Raising a lower bound with batches of operators: 4 electrons in 6 orbitals of [NC···H···BeH]⁺ with H1 1.76 Å from C and 1.32 Å from Be

The reacting complex [NC···H···BeH]⁺, with H1 1.76 Å from C and 1.32 Å from Be, in a straight line. Bond lengths in Å: C–N 1.14. We keep 4 electrons in 6 localized RHF/6-31G orbitals, and freeze the other 14. Filled in the mean field: 1 = σ(C–H1–Be), 2 = π(C–N). Empty: 3 = σ*(H1–C), 4 = π*(C–N), 5 = outer p(C), 6 = outer σ(C–H1–Be). Outer orbitals lie beyond the valence shells.

Let a_p and b_p remove an up and a down electron from orbital p, and E_pq = a_p†a_q + b_p†b_q. Then H = Σ h_pq E_pq + ½ Σ (pq|rs) (E_pq E_rs − δ_qr E_ps) is defined by these rounded integrals, with h_pq = h_qp and (pq|rs) = (qp|rs) = (rs|pq). Any others are set to zero. That can drop small repulsion integrals. With that and the rounding, this H is only a model of the active space. Energies are in millihartree.
h11 = −1988, h22 = −1863, h33 = −1742, h44 = −1490, h55 = −895, h66 = −760, h13 = 112, h16 = 80, h24 = −112, h25 = 147, h36 = −46, h45 = 59
(11|11) = 519, (11|22) = 285, (11|33) = 522, (11|44) = 298, (11|55) = 308, (11|66) = 461, (22|22) = 533, (22|33) = 384, (22|44) = 537, (22|55) = 406, (22|66) = 287, (33|33) = 620, (33|44) = 404, (33|55) = 389, (33|66) = 479, (44|44) = 562, (44|55) = 409, (44|66) = 300, (55|55) = 404, (55|66) = 315, (66|66) = 439
(12|12) = 10, (13|13) = 163, (14|14) = 16, (15|15) = 8, (16|16) = 57, (23|23) = 17, (24|24) = 167, (25|25) = 56, (26|26) = 5, (34|34) = 26, (35|35) = 10, (36|36) = 90, (45|45) = 56, (46|46) = 8, (56|56) = 24
(11|13) = 61, (11|16) = −50, (11|24) = 76, (11|25) = −30, (11|36) = −36, (11|45) = −29, (22|13) = −92, (22|16) = −16, (22|24) = −27, (22|25) = −86, (22|36) = 65, (22|45) = −46, (33|13) = −30, (33|16) = −74, (33|24) = 107, (33|25) = −74, (33|36) = 28, (33|45) = −72, (44|13) = −99, (44|16) = −18, (44|24) = −36, (44|25) = −96, (44|36) = 71, (44|45) = −46, (55|13) = −81, (55|16) = −12, (55|24) = 73, (55|25) = −58, (55|36) = 58, (55|45) = −57, (66|13) = 29, (66|16) = −36, (66|24) = 76, (66|25) = −32, (66|36) = −17, (66|45) = −31
(12|14) = 12, (12|23) = −12, (12|26) = −2, (12|34) = −15, (12|35) = 5, (12|46) = −3, (12|56) = 13, (13|16) = −27, (13|24) = −39, (13|25) = 36, (13|36) = −109, (13|45) = 38, (14|23) = −15, (14|26) = −3, (14|34) = −18, (14|35) = 6, (14|46) = −3, (14|56) = 17, (15|23) = 2, (15|26) = 5, (15|34) = 2, (15|35) = −6, (15|46) = 7, (15|56) = 5, (16|24) = −12, (16|25) = 18, (16|36) = 14, (16|45) = 19, (23|26) = 5, (23|34) = 18, (23|35) = −8, (23|46) = 5, (23|56) = −15, (24|25) = −18, (24|36) = 29, (24|45) = −61, (25|36) = −35, (25|45) = 42, (26|34) = 6, (26|35) = −6, (26|46) = 6, (34|35) = −9, (34|46) = 7, (34|56) = −18, (35|46) = −7, (35|56) = 4, (36|45) = −37

E₀ is the lowest energy of this finite-basis H for 4 electrons with total spin 0. ⟨H⟩ is linear in the moments γ_pq = ⟨E_pq⟩ and Γ(pq|rs) = ⟨E_pq E_rs⟩ − δ_qr γ_ps, the spin-free one- and two-electron reduced density matrices (RDMs). As H is real, we can take the state to be real, with γ_pq = γ_qp and Γ(pq|rs) = Γ(rs|pq) = Γ(qp|sr). Minimizing ⟨H⟩ over all values of the moments that meet a chosen set of necessary conditions is a semidefinite program, and gives a lower bound (the variational 2-RDM method, or bootstrap).

Our operators are the excitations E_pq, the triplet excitations M_pq = √6 b_p†a_q, the singlet pairs S_pq = b_q a_p + b_p a_q, the triplet pairs T_pq = √6 a_q a_p, the hole pairs S† and T†, and c_p = √2 a_p and c†. The square roots only clear fractions. Averaging a state over all directions of its spin leaves γ and Γ unchanged, so we always do so, for trial states too. Then γ and Γ determine the averages of our operators' products, through ⟨a_p†a_q⟩ = γ_pq/2, ⟨a_p†b_r†b_s a_q⟩ = [2Γ(pq|rs) + Γ(ps|rq)]/6 and ⟨a_p†a_r†a_s a_q⟩ = [Γ(pq|rs) − Γ(ps|rq)]/6, and the same with a and b exchanged.

The N-representability conditions that we impose are:
- Sum rules, two for the number of electrons and one for the total spin: Σ γ_pp = 4, Σ_r Γ(pq|rr) = 3γ_pq and Σ_r Γ(pr|rq) = 0.
- The square O†O has ⟨O†O⟩ ≥ 0 for every real combination O of the operators in a chosen basis, so that their moment matrix ⟨A†B⟩ is positive semidefinite. It has a block for each type of operator, and the constant 1 counts as type E. Complete blocks give the P (S, T), Q (S†, T†) and G (E, M) conditions.

For a cubic operator O, the three-body terms cancel in the anticommutator {O†, O} = O†O + OO†, which we take as its square. So ⟨{O†, O}⟩ ≥ 0 is one more condition on the same moments (Erdahl). Cubic operators in the basis get blocks of their own, with entries ⟨{A†, B}⟩. The blocks Ec and Ma hold the products E_pq c_r (spin 1/2) and M_pq a_r (spin 3/2), and if complete they give the T2 condition. Sc and Ta hold S_pq c_r (spin 1/2) and T_pq a_r (spin 3/2), and give T1. Not all are independent, as S_pq c_r + S_qr c_p + S_rp c_q = 0.

This H is small enough to diagonalize, so we do that first. To make a trial state, we take the main kets of the exact lowest state, and optimize and round their amplitudes. This trial state, which we don't normalize, gives an upper bound. In its kets, pq creates the singlet pair a_p†b_q† + a_q†b_p†, and pp creates a_p†b_p†.
ψ = 1000|11 22⟩ − 194|11 44⟩ − 170|22 33⟩ + 34|33 44⟩ − 32|12 34⟩ + 25|22 36⟩ − 21|11 55⟩ − 21|13 22⟩ − 19|13 25⟩ − 18|22 66⟩ − 15|16 22⟩ − 12|11 25⟩ − 11|11 33⟩ − 7|22 44⟩ − 6|16 25⟩ + 6|24 33⟩ − 5|11 24⟩ + 5|11 45⟩ + 5|13 45⟩ + 5|16 24⟩ − 5|25 33⟩ − 5|36 44⟩ + 4|33 55⟩ + 4|44 66⟩ − 3|23 46⟩ − 2|11 36⟩ + 2|12 56⟩ + 2|13 24⟩ + 2|16 44⟩ + 2|16 45⟩ − 2|22 55⟩ − 2|25 36⟩
Its energy is U ≈ −5601.312, and its correlation energy, counted from its first ket, is 71. The orbitals hold 1.93, 1.92, 0.06, 0.08, 0.00 and 0.00 electrons, each rounded separately. By the gap we mean U minus the lower bound, and by a gain or loss a rise or fall of the lower bound. We also use E₀ to judge our progress and decide when to stop.

We start with every linear and quadratic operator in the basis. The bound is then −5603.699.

For a large molecule, one solve for each operator is too slow, so here we add batches of up to 6. A candidate is an operator or small group that would give its block a negative eigenvalue at the minimizer, and its square is that of the lowest eigenvector. In each round we shortlist up to 80 candidates, by cheap estimates that use ψ. Choices are made before rounding, and ties or very near ties are broken arbitrarily. Gains, losses and computed bounds follow from the rounded gaps, so a very small gain or loss shows as zero. Moments, matrix entries, weights and other diagnostics are each rounded from unrounded values, so they can disagree in the last digits, or show as zero when small. Numbers are computed in floating point unless they are called proved. Proved bounds are rounded outwards, and the windows between them come from the printed numbers, as do percentages. By the minimizer we mean the optimal moments, taken near their analytic centre if they aren't unique.

If a square averages to −v at the minimizer, forcing it up to zero should raise the bound by about kv²/2, where k is its stiffness. A new operator often gains more than that, since it allows other squares too. One extra solve gives the stiffness of every square: 1/k = gᵀ(∇²Φ)⁻¹g, where g is the gradient of that average with respect to the independent moments, and Φ = −μ Σ log det is the interior-point solver's barrier, summed over the blocks and scalar inequalities, at the central path's point with μ = gap/200.

Candidates can overlap, if they push the minimizer the same way. With C_ij = g_iᵀ(∇²Φ)⁻¹g_j, the overlap of two is C_ij/√(C_ii C_jj), and a batch's joint estimate is the maximum of w·v − wᵀCw/2 over weights w ≥ 0. We fill batches in several ways: by violation per operator, by estimate per operator, by whatever adds most to the joint estimate per operator, and by estimate within each of the two most promising blocks, if that gives a full batch that is new. To offset the factors √6, we divide the violations in blocks Ma and Ta by 1.5 before comparing them. We then solve again for each batch and keep the best. The gains of single candidates and pairs are shown only for comparison, and the pairs are mostly those with the lowest and highest overlaps.

The dual solution is a certificate: it writes ⟨H⟩ as the bound plus nonnegative terms, such as weighted squares. A term's slack is its value in ψ, so the slacks add up to the gap and show where the bound, or ψ, falls short. In a tight certificate, an operator's square can therefore have a large weight only if the operator nearly annihilates ψ. A certificate's split into squares isn't unique, so squares that we quote in different places can come from different splits.

Round 1. The gap is 2.387.
Slack in each block or other part of the certificate, leaving out any that rounds to zero: E 1.29, M 0.41, S 0.22, S† 0.09, T 0.38.
The candidates in any of the batches:
add | lowest eigenvector of the enlarged matrix | eigenvalue −v | eigenvector's square in ψ | k | kv²/2 | gain
E21c1, E41c3, E43c1 | 0.7 E43c1 − 0.6 E41c3 − 0.4 E21c1 | −0.015 | 0.0024 | 4600 | 0.52 | 0.558
M11a3, M12a4, M21a4 | 0.9 M11a3 + 0.4 M12a4 + 0.2 M21a4 | −0.013 | 0.0051 | 11000 | 0.93 | 0.672
M31a4, M41a3, M42a4 | 0.9 M42a4 + 0.3 M41a3 + 0.2 M31a4 | −0.017 | 0.0019 | 12000 | 1.7 | 1.118
S11c3, S12c4, S22c3 | 0.9 S12c4 + 0.5 S11c3 − 0.2 S22c3 | −0.012 | 0.0063 | 5500 | 0.40 | 0.366
S14c3, S33c2, S34c1 | 0.8 S34c1 − 0.6 S14c3 − 0.2 S33c2 | −0.015 | 0.0085 | 2500 | 0.28 | 0.372
Some pairs of them:
one | other | overlap | gain from both
E21c1, E41c3, E43c1 | S14c3, S33c2, S34c1 | 0.64 | 0.623
M11a3, M12a4, M21a4 | S11c3, S12c4, S22c3 | 0.63 | 0.672
M31a4, M41a3, M42a4 | S11c3, S12c4, S22c3 | 0.23 | 1.118
S11c3, S12c4, S22c3 | S14c3, S33c2, S34c1 | −0.15 | 0.576
The batches:
filled by | candidates | sum of estimates | joint estimate | gain
most violated | S14c3, S33c2, S34c1; E21c1, E41c3, E43c1 | 0.80 | 0.51 | 0.623
highest estimates | M31a4, M41a3, M42a4; M11a3, M12a4, M21a4 | 2.63 | 1.8 | 1.118
best joint estimate | M31a4, M41a3, M42a4; S11c3, S12c4, S22c3 | 2.10 | 1.9 | 1.118
We keep M11a3, M12a4, M21a4, M31a4, M41a3 and M42a4. The new certificate has M31a4 in the square of M42a4 + 0.29 M41a3 + 0.22 M31a4, with weight 86, and its cross terms with M31a4 supply −38 of the coefficient −78 of Γ(13|42) in ⟨H⟩.

Round 2. The gap is 1.269.
The off-diagonal moments that lower the minimizer's energy most, relative to ψ, are Γ(13|24) = 0.080 (0.068 in ψ; coefficient −78 in ⟨H⟩, counting every term with this moment), γ13 = −0.0337 (−0.0316 in ψ; coefficient 224 in ⟨H⟩), Γ(25|25) = −0.049 (−0.040 in ψ; coefficient 56 in ⟨H⟩) and Γ(13|13) = −0.3304 (−0.3276 in ψ; coefficient 163 in ⟨H⟩).
The candidates in any of the batches:
add | eigenvector | −v | in ψ | k | kv²/2 | gain
M13a6 | M11a3 − 0.2 M12a4 + 0.2 M21a4 + 0.014 M13a6 | −0.00064 | 0.0016 | 15000 | 0.003 | 0.002
M14a6 | 0.9 M42a4 + 0.3 M41a3 + 0.2 M31a4 − 0.008 M14a6 | −0.00036 | 0.0010 | 410000 | 0.027 | 0.029
M21a3 | 0.9 M41a3 − 0.4 M21a3 + 0.08 M31a4 + … | −0.0010 | 0.0020 | 33000 | 0.017 | 0.023
M22a4 | M42a4 + 0.2 M31a4 + 0.2 M22a4 + 0.03 M41a3 | −0.00054 | 0.00070 | 100000 | 0.015 | 0.031
M31a6 | M11a3 − 0.2 M12a4 + 0.2 M21a4 + 0.08 M31a6 | −0.00065 | 0.0015 | 15000 | 0.003 | 0.002
M32a6 | M42a4 + 0.2 M31a4 + 0.1 M32a6 − 0.08 M41a3 | −0.00023 | 0.00083 | 310000 | 0.008 | 0.015
M33a5 | M42a4 + 0.2 M31a4 + 0.08 M33a5 + 0.04 M41a3 | −0.00016 | 0.00088 | 670000 | 0.009 | 0.014
M41a4, M42a3 | 0.8 M41a4 + 0.5 M11a3 − 0.3 M12a4 − 0.2 M42a3 + … | −0.0021 | 0.0021 | 2800 | 0.006 | 0.008
M52a4 | M42a4 + 0.2 M52a4 + 0.2 M31a4 − 0.1 M41a3 | −0.00032 | 0.00091 | 150000 | 0.008 | 0.018
M52a5 | 0.7 M42a4 + 0.7 M52a5 + 0.1 M31a4 + … | −0.00070 | 0.00023 | 52000 | 0.013 | 0.015
Some pairs of them:
one | other | overlap | gain from both
M13a6 | M31a6 | 1.00 | 0.002
M14a6 | M32a6 | 0.40 | 0.031
M22a4 | M41a4, M42a3 | −0.27 | 0.042
M32a6 | M33a5 | 0.58 | 0.029
The batches:
filled by | candidates | sum of estimates | joint estimate | gain
most violated | M41a4, M42a3; M21a3; M52a5; M31a6; M13a6 | 0.042 | 0.040 | 0.049
highest estimates | M14a6; M21a3; M22a4; M52a5; M33a5; M32a6 | 0.089 | 0.073 | 0.129
best joint estimate | M14a6; M21a3; M52a5; M41a4, M42a3; M52a4 | 0.071 | 0.084 | 0.096
We keep M14a6, M21a3, M22a4, M32a6, M33a5 and M52a5.

Round 3. The gap is 1.140.
Terms with most slack, taking at most one from each block: the square of E13 + 0.78 E25 − 0.5 E36 + 0.49 + … with weight 196 has 0.23; the square of M41a3 − 0.72 M52a5 + 0.67 M42a4 − 0.34 M21a3 + … with weight 42 has 0.10.
The candidates in any of the batches:
add | eigenvector | −v | in ψ | k | kv²/2 | gain
M11a2, M52a4 | 0.7 M42a4 − 0.5 M52a5 − 0.3 M11a2 + 0.3 M52a4 + … | −0.0011 | 0.0012 | 20000 | 0.012 | 0.042
M11a4 | 0.8 M42a4 + 0.4 M41a3 − 0.2 M11a4 − 0.2 M21a3 + … | −0.00056 | 0.0016 | 19000 | 0.003 | 0.009
M13a4 | 0.8 M41a3 − 0.5 M42a4 − 0.2 M21a3 − 0.012 M13a4 + … | −0.00040 | 0.0011 | 73000 | 0.006 | 0.020
M13a5 | 0.7 M41a3 − 0.6 M52a5 + 0.2 M42a4 + 0.007 M13a5 + … | −0.00022 | 0.0011 | 200000 | 0.005 | 0.011
M21a6 | 0.9 M21a3 − 0.3 M22a4 − 0.1 M42a4 − 0.1 M21a6 + … | −0.00083 | 0.0034 | 13000 | 0.004 | 0.008
M23a6 | 0.8 M41a3 − 0.6 M21a3 + 0.2 M22a4 − 0.014 M23a6 + … | −0.00062 | 0.0023 | 77000 | 0.015 | 0.023
M31a5 | 0.6 M41a3 − 0.6 M52a5 + 0.4 M42a4 + 0.04 M31a5 + … | −0.00021 | 0.0010 | 210000 | 0.005 | 0.011
M32a3, M52a4, M62a3 | 0.7 M42a4 − 0.6 M32a3 + 0.3 M52a4 + 0.2 M31a4 + … | −0.0024 | 0.0018 | 2800 | 0.008 | 0.045
M41a4, M42a3 | 0.9 M41a4 − 0.4 M12a4 + 0.3 M11a3 − 0.2 M42a3 + … | −0.0030 | 0.0020 | 2900 | 0.013 | 0.014
M52a4 | 0.9 M42a4 − 0.4 M52a5 + 0.2 M52a4 + 0.2 M31a4 + … | −0.00030 | 0.00075 | 170000 | 0.008 | 0.015
M62a6 | 0.9 M42a4 + 0.4 M52a5 + 0.2 M31a4 + 0.1 M62a6 + … | −0.00013 | 0.00033 | 490000 | 0.004 | 0.009
Some pairs of them:
one | other | overlap | gain from both
M11a4 | M62a6 | 0.08 | 0.016
M13a5 | M31a5 | 0.95 | 0.023
M23a6 | M31a5 | −0.17 | 0.035
M32a3, M52a4, M62a3 | M41a4, M42a3 | 0.75 | 0.050
The batches:
filled by | candidates | sum of estimates | joint estimate | gain
most violated | M41a4, M42a3; M21a6; M32a3, M52a4, M62a3 | 0.025 | 0.018 | 0.064
highest estimates | M23a6; M52a4; M41a4, M42a3; M13a4; M13a5 | 0.047 | 0.045 | 0.088
best joint estimate | M23a6; M11a2, M52a4; M31a5; M62a6; M11a4 | 0.039 | 0.045 | 0.095
We keep M11a2, M11a4, M23a6, M31a5, M52a4 and M62a6.

Round 4. The gap is 1.045.
Slack by part: E 0.53, M 0.10, S 0.14, S† 0.05, T 0.07, Ma 0.16.
The candidates in any of the batches:
add | eigenvector | −v | in ψ | k | kv²/2 | gain
M11a5 | 0.6 M52a5 + 0.5 M21a3 + 0.4 M11a2 − 0.2 M11a5 + … | −0.00063 | 0.0022 | 29000 | 0.006 | 0.023
M21a6 | M21a3 + 0.1 M33a5 − 0.1 M21a6 − 0.1 M22a4 + … | −0.0028 | 0.0021 | 18000 | 0.071 | 0.062
M31a2 | 0.7 M11a2 + 0.6 M21a3 − 0.3 M52a4 − 0.023 M31a2 + … | −0.0010 | 0.0032 | 17000 | 0.009 | 0.024
M33a4 | 0.8 M42a4 + 0.3 M41a3 − 0.3 M52a5 − 0.2 M33a4 + … | −0.00019 | 0.00087 | 170000 | 0.003 | 0.009
M34a5, M64a5 | 0.9 M12a4 − 0.4 M64a5 − 0.2 M34a5 − 0.1 M11a3 + … | −0.0015 | 0.0015 | 17000 | 0.019 | 0.026
M41a6 | 0.8 M41a3 − 0.4 M21a3 − 0.4 M41a6 − 0.2 M42a4 + … | −0.0010 | 0.0013 | 34000 | 0.017 | 0.033
M43a4 | M43a4 + 0.1 M11a3 − 0.08 M12a4 + … | −0.00062 | 0.0013 | 19000 | 0.004 | 0.005
Some pairs of them:
one | other | overlap | gain from both
M11a5 | M21a6 | 0.39 | 0.082
M11a5 | M31a2 | 0.47 | 0.044
M21a6 | M31a2 | 0.41 | 0.080
M21a6 | M41a6 | −0.18 | 0.093
The batches:
filled by | candidates | sum of estimates | joint estimate | gain
most violated | M21a6; M41a6; M31a2; M34a5, M64a5; M11a5 | 0.122 | 0.11 | 0.129
highest estimates | M21a6; M41a6; M34a5, M64a5; M31a2; M11a5 | 0.122 | 0.11 | 0.129
best joint estimate | M21a6; M41a6; M33a4; M34a5, M64a5; M43a4 | 0.114 | 0.12 | 0.108
We keep M11a5, M21a6, M31a2, M34a5, M41a6 and M64a5.

Round 5. The gap is 0.916.
The candidates in any of the batches:
add | eigenvector | −v | in ψ | k | kv²/2 | gain
M12a3 | 0.6 M41a3 − 0.5 M42a4 − 0.5 M21a3 − 0.06 M12a3 + … | −0.00029 | 0.0010 | 170000 | 0.007 | 0.014
M13a4 | 0.7 M42a4 − 0.6 M41a3 + 0.4 M52a5 + 0.009 M13a4 + … | −0.00020 | 0.00042 | 200000 | 0.004 | 0.013
M21a2, M51a5 | 0.6 M12a4 + 0.6 M21a2 + 0.4 M51a5 − 0.3 M64a5 + … | −0.0013 | 0.0010 | 9900 | 0.008 | 0.009
M33a4 | 0.9 M42a4 + 0.2 M52a4 − 0.2 M33a4 + 0.2 M31a4 + … | −0.00017 | 0.00063 | 190000 | 0.003 | 0.008
M41a4, M42a3 | 0.7 M41a4 − 0.6 M12a4 + 0.3 M64a5 + 0.2 M11a3 + … | −0.0016 | 0.0013 | 6400 | 0.008 | 0.009
M42a3, M43a4 | M43a4 + 0.09 M11a3 + 0.06 M12a4 − 0.04 M64a5 + … | −0.00092 | 0.00094 | 28000 | 0.012 | 0.014
M43a4 | M43a4 + 0.1 M12a4 + 0.1 M11a3 − 0.09 M64a5 + … | −0.00053 | 0.0012 | 25000 | 0.004 | 0.004
M53a6 | 0.8 M21a3 − 0.5 M53a6 − 0.2 M21a6 − 0.1 M41a3 + … | −0.0010 | 0.00063 | 84000 | 0.042 | 0.044
M62a3 | 0.6 M11a2 − 0.6 M42a4 − 0.4 M62a6 − 0.07 M62a3 + … | −0.00021 | 0.00039 | 200000 | 0.004 | 0.005
Some pairs of them:
one | other | overlap | gain from both
M12a3 | M41a4, M42a3 | 0.60 | 0.017
M13a4 | M33a4 | −0.14 | 0.021
M21a2, M51a5 | M41a4, M42a3 | 0.91 | 0.020
M33a4 | M62a3 | 0.03 | 0.012
The batches:
filled by | candidates | sum of estimates | joint estimate | gain
most violated | M53a6; M41a4, M42a3; M21a2, M51a5; M43a4 | 0.062 | 0.059 | 0.078
highest estimates | M53a6; M12a3; M42a3, M43a4; M62a3; M13a4 | 0.069 | 0.060 | 0.104
best joint estimate | M53a6; M21a2, M51a5; M42a3, M43a4; M33a4 | 0.065 | 0.068 | 0.076
We keep M12a3, M13a4, M42a3, M43a4, M53a6 and M62a3.

Round 6. The gap is 0.812.
Terms with most slack: the square of E13 + 0.88 E25 − 0.52 E24 + 0.57 + … with weight 166 has 0.20; the square of M42a4 + 0.27 M21a3 − 0.27 M11a2 − 0.25 M41a3 + … with weight 93 has 0.05.
The candidates in any of the batches:
add | eigenvector | −v | in ψ | k | kv²/2 | gain
M13a5, M24a5 | 0.5 M52a4 + 0.5 M31a5 + 0.4 M42a4 + 0.3 M21a3 + … | −0.00077 | 0.0013 | 31000 | 0.009 | 0.022
M13a5, M24a5, M33a4 | 0.5 M52a4 + 0.4 M31a5 + 0.4 M42a4 − 0.3 M32a6 + … | −0.0011 | 0.0013 | 28000 | 0.017 | 0.032
M21a2, M51a5 | 0.7 M21a2 + 0.5 M51a5 + 0.4 M12a4 − 0.2 M64a5 + … | −0.00093 | 0.00078 | 17000 | 0.007 | 0.012
M32a4 | 0.5 M64a5 − 0.5 M12a4 + 0.5 M43a4 − 0.4 M32a4 + … | −0.00045 | 0.00058 | 44000 | 0.004 | 0.006
M43a5 | 0.8 M43a4 + 0.5 M12a4 − 0.4 M64a5 − 0.04 M43a5 + … | −0.00026 | 0.00071 | 200000 | 0.007 | 0.010
M51a4 | M43a4 + 0.07 M11a3 + 0.04 M64a5 − 0.04 M51a4 + … | −0.00033 | 0.00082 | 230000 | 0.013 | 0.015
M54a5 | 0.6 M22a4 − 0.6 M54a5 + 0.5 M42a4 + 0.1 M52a4 + … | −0.00051 | 0.00046 | 100000 | 0.013 | 0.020
M61a2 | 0.6 M11a2 + 0.5 M21a3 + 0.4 M52a5 − 0.011 M61a2 + … | −0.00023 | 0.00088 | 110000 | 0.003 | 0.009
Some pairs of them:
one | other | overlap | gain from both
M13a5, M24a5 | M32a4 | 0.37 | 0.024
M13a5, M24a5, M33a4 | M54a5 | 0.41 | 0.046
M32a4 | M61a2 | −0.21 | 0.017
M43a5 | M54a5 | 0.18 | 0.026
The batches:
filled by | candidates | sum of estimates | joint estimate | gain
most violated | M54a5; M21a2, M51a5; M32a4; M13a5, M24a5 | 0.033 | 0.022 | 0.041
highest estimates | M54a5; M51a4; M43a5; M13a5, M24a5, M33a4 | 0.050 | 0.041 | 0.065
best joint estimate | M54a5; M51a4; M61a2; M13a5, M24a5, M33a4 | 0.046 | 0.043 | 0.072
We keep M13a5, M24a5, M33a4, M51a4, M54a5 and M61a2.

Round 7. The gap is 0.740.
Slack by part: E 0.37, M 0.06, S 0.09, S† 0.03, T 0.04, Ma 0.15.
The candidates in any of the batches:
add | eigenvector | −v | in ψ | k | kv²/2 | gain
M15a6 | 0.7 M31a5 + 0.5 M52a4 + 0.3 M42a4 − 0.018 M15a6 + … | −0.00032 | 0.00066 | 68000 | 0.003 | 0.005
M35a6 | 0.6 M21a3 + 0.4 M11a2 − 0.3 M41a3 − 0.023 M35a6 + … | −0.000064 | 0.00047 | 810000 | 0.002 | 0.003
M41a4, M43a5 | 0.7 M43a4 − 0.6 M41a4 + 0.3 M12a4 − 0.2 M64a5 + … | −0.00058 | 0.00065 | 7700 | 0.001 | 0.005
M41a5, M44a6 | M43a4 − 0.1 M44a6 − 0.1 M41a5 − 0.05 M51a4 + … | −0.00035 | 0.00077 | 200000 | 0.012 | 0.013
M41a5, M61a3 | M43a4 + 0.2 M61a3 − 0.1 M41a5 − 0.08 M11a3 + … | −0.00042 | 0.00079 | 100000 | 0.009 | 0.013
M42a5 | 0.6 M41a3 + 0.5 M42a5 − 0.4 M11a2 − 0.2 M52a5 + … | −0.00030 | 0.00058 | 40000 | 0.002 | 0.004
M43a5, M61a3 | M43a4 + 0.2 M12a4 − 0.1 M64a5 + 0.1 M61a3 + … | −0.00031 | 0.00062 | 170000 | 0.008 | 0.011
M51a6 | 0.5 M51a6 + 0.4 M21a3 − 0.4 M52a5 − 0.4 M11a2 + … | −0.00020 | 0.00034 | 140000 | 0.003 | 0.005
M61a4 | 0.5 M41a3 − 0.4 M52a5 − 0.3 M62a6 + 0.04 M61a4 + … | −0.00018 | 0.00078 | 180000 | 0.003 | 0.007
M61a5 | 0.7 M52a5 − 0.3 M42a4 − 0.3 M61a5 − 0.3 M52a4 + … | −0.00020 | 0.00033 | 200000 | 0.004 | 0.008
Some pairs of them:
one | other | overlap | gain from both
M15a6 | M51a6 | −0.24 | 0.018
M15a6 | M61a5 | 0.35 | 0.010
M41a5, M44a6 | M43a5, M61a3 | 0.38 | 0.030
M43a5, M61a3 | M51a6 | 0.02 | 0.017
The batches:
filled by | candidates | sum of estimates | joint estimate | gain
most violated | M15a6; M42a5; M41a4, M43a5; M41a5, M61a3 | 0.015 | 0.015 | 0.039
highest estimates | M41a5, M44a6; M43a5, M61a3; M61a5; M15a6 | 0.027 | 0.019 | 0.040
best joint estimate | M41a5, M44a6; M51a6; M15a6; M35a6; M61a4 | 0.023 | 0.024 | 0.043
We keep M15a6, M35a6, M41a5, M44a6, M51a6 and M61a4.

Round 8. The gap is 0.697.
The candidates in any of the batches:
add | eigenvector | −v | in ψ | k | kv²/2 | gain
M41a4, M43a5 | 0.6 M41a4 − 0.6 M43a4 − 0.4 M12a4 + 0.3 M64a5 + … | −0.00087 | 0.00058 | 7400 | 0.003 | 0.010
M42a5 | 0.6 M42a5 − 0.6 M31a5 − 0.3 M11a2 + 0.2 M22a4 + … | −0.00059 | 0.00075 | 55000 | 0.010 | 0.011
M43a6 | 0.7 M51a6 − 0.4 M41a3 + 0.3 M31a5 − 0.04 M43a6 + … | −0.00018 | 0.00034 | 300000 | 0.005 | 0.010
M51a5 | M43a4 − 0.2 M51a5 − 0.1 M41a5 − 0.1 M44a6 + … | −0.00014 | 0.00072 | 490000 | 0.005 | 0.007
M51a5, M61a3 | 0.9 M43a4 − 0.2 M41a5 − 0.2 M51a5 + 0.2 M61a3 + … | −0.00043 | 0.00065 | 150000 | 0.014 | 0.019
M61a3 | M43a4 + 0.2 M61a3 − 0.1 M41a5 − 0.1 M44a6 + … | −0.00026 | 0.00064 | 180000 | 0.006 | 0.011
M61a5 | 0.5 M62a6 − 0.5 M52a5 + 0.4 M51a6 + 0.4 M61a5 + … | −0.00020 | 0.00031 | 200000 | 0.004 | 0.010
M63a5 | 0.7 M63a5 − 0.3 M62a6 − 0.3 M31a5 + 0.3 M22a4 + … | −0.00051 | 0.00061 | 140000 | 0.018 | 0.022
M63a6 | 0.9 M43a4 + 0.3 M63a6 − 0.2 M11a3 + 0.1 M12a4 + … | −0.00016 | 0.00061 | 450000 | 0.006 | 0.007
Some pairs of them:
one | other | overlap | gain from both
M43a6 | M63a5 | 0.19 | 0.032
M51a5 | M61a3 | 0.45 | 0.019
M51a5 | M63a5 | −0.09 | 0.030
M51a5 | M63a6 | 0.46 | 0.017
The batches:
filled by | candidates | sum of estimates | joint estimate | gain
most violated | M42a5; M63a5; M41a4, M43a5; M61a3; M61a5 | 0.041 | 0.031 | 0.066
highest estimates | M63a5; M42a5; M51a5, M61a3; M63a6; M43a6 | 0.053 | 0.043 | 0.072
best joint estimate | M63a5; M42a5; M51a5; M63a6; M43a6; M61a3 | 0.050 | 0.038 | 0.072
We keep M42a5, M43a6, M51a5, M61a3, M63a5 and M63a6. To see why M42a5 and M24a5 go together, note that (M42a5)†|11 44⟩ = −(M24a5)†|11 22⟩. These kets have amplitudes −194 and 1000 in ψ, so they cancel in the adjoint of M42a5 − 0.19 M24a5. Its square averages to 0.0063 in ψ, against 0.22 for M42a5 alone. The new certificate has M42a5 in the square of M31a5 + M11a2 − 0.87 M22a4 − 0.47 M42a5 + …, with weight 20.

With 48 operators added, the bound is −5601.937 and the gap is 0.625. We stop here to keep the program small.

To judge what completing one block would gain, we can add up kv²/2 over the negative eigenvectors that it would have at the last minimizer:
block | lowest eigenvalue | Σ kv²/2 | gain
Ec | −0.0023 | 1.0 | 0.548
Ma | −0.0019 | 0.066 | 0.189
Sc | −0.0025 | 0.11 | 0.109
Ta | 0.0004 | 0 | 0.000
Completing every cubic block would leave a gap of 0.077.

Call an orbital full if it holds over 1.5 electrons in ψ, empty if under 0.5, and otherwise half-full. This is what the bound loses when a whole class of operators is taken out of the basis, leaving aside the constant and any linear operators:
block | takes electrons from | puts them into | operators | loss
Ma | full, full | full | 1 | 0.065
Ma | empty, full | full | 9 | 0.289
Ma | empty, empty | full | 6 | 0.092
Ma | full, full | empty | 2 | 0.067
Ma | empty, full | empty | 18 | 0.557
Ma | empty, empty | empty | 12 | 0.166

The sum-of-squares certificate for the conditions that we chose, rounded to rational numbers and verified in exact arithmetic, proves E₀ ≥ −5601.938. These are some of its main squares:
weight | operator | slack
154 | E13 − 0.53 E36 − 0.49 E55 + 0.65 + … | 0.09
135 | S44 + 0.19 S22 + 0.16 S45 − 0.04 S16 + … | 0.01
110 | M42a4 + 0.44 M52a5 + 0.43 M62a6 + 0.41 M21a3 + … | 0.03
75 | M52a5 − 0.57 M51a6 − 0.27 M52a4 − 0.25 M31a5 + … | 0.02
31 | M21a3 + 0.75 M11a2 − 0.59 M62a6 − 0.49 M53a6 + … | 0.05
24 | M31a5 − 0.89 M63a5 + 0.74 M11a2 − 0.59 M22a4 + … | 0.04
Note that S44|11 44⟩ = S22|11 22⟩. These kets have amplitudes −194 and 1000 in ψ, so they cancel in S44 + 0.19 S22. Its square averages to 0.0004 in ψ, against 0.14 for S44 alone.
Since M21a3 takes an electron from the nearly empty σ*(H1–C), and its adjoint puts an electron into the nearly full σ(C–H1–Be), both nearly annihilate ψ, and its square averages to only 0.0079 there.
Since M63a5 takes an electron from the nearly empty outer p(C), and its adjoint takes an electron from the nearly empty outer σ(C–H1–Be), both nearly annihilate ψ, and its square averages to only 0.0061 there.

With the trial state, we have proved −5601.938 ≤ E₀ ≤ −5601.311, a window of 0.627, or 0.88% of ψ's correlation energy. Our earlier diagonalization gave E₀ ≈ −5601.367, so the lower bound is off by 0.571 and the upper by 0.056.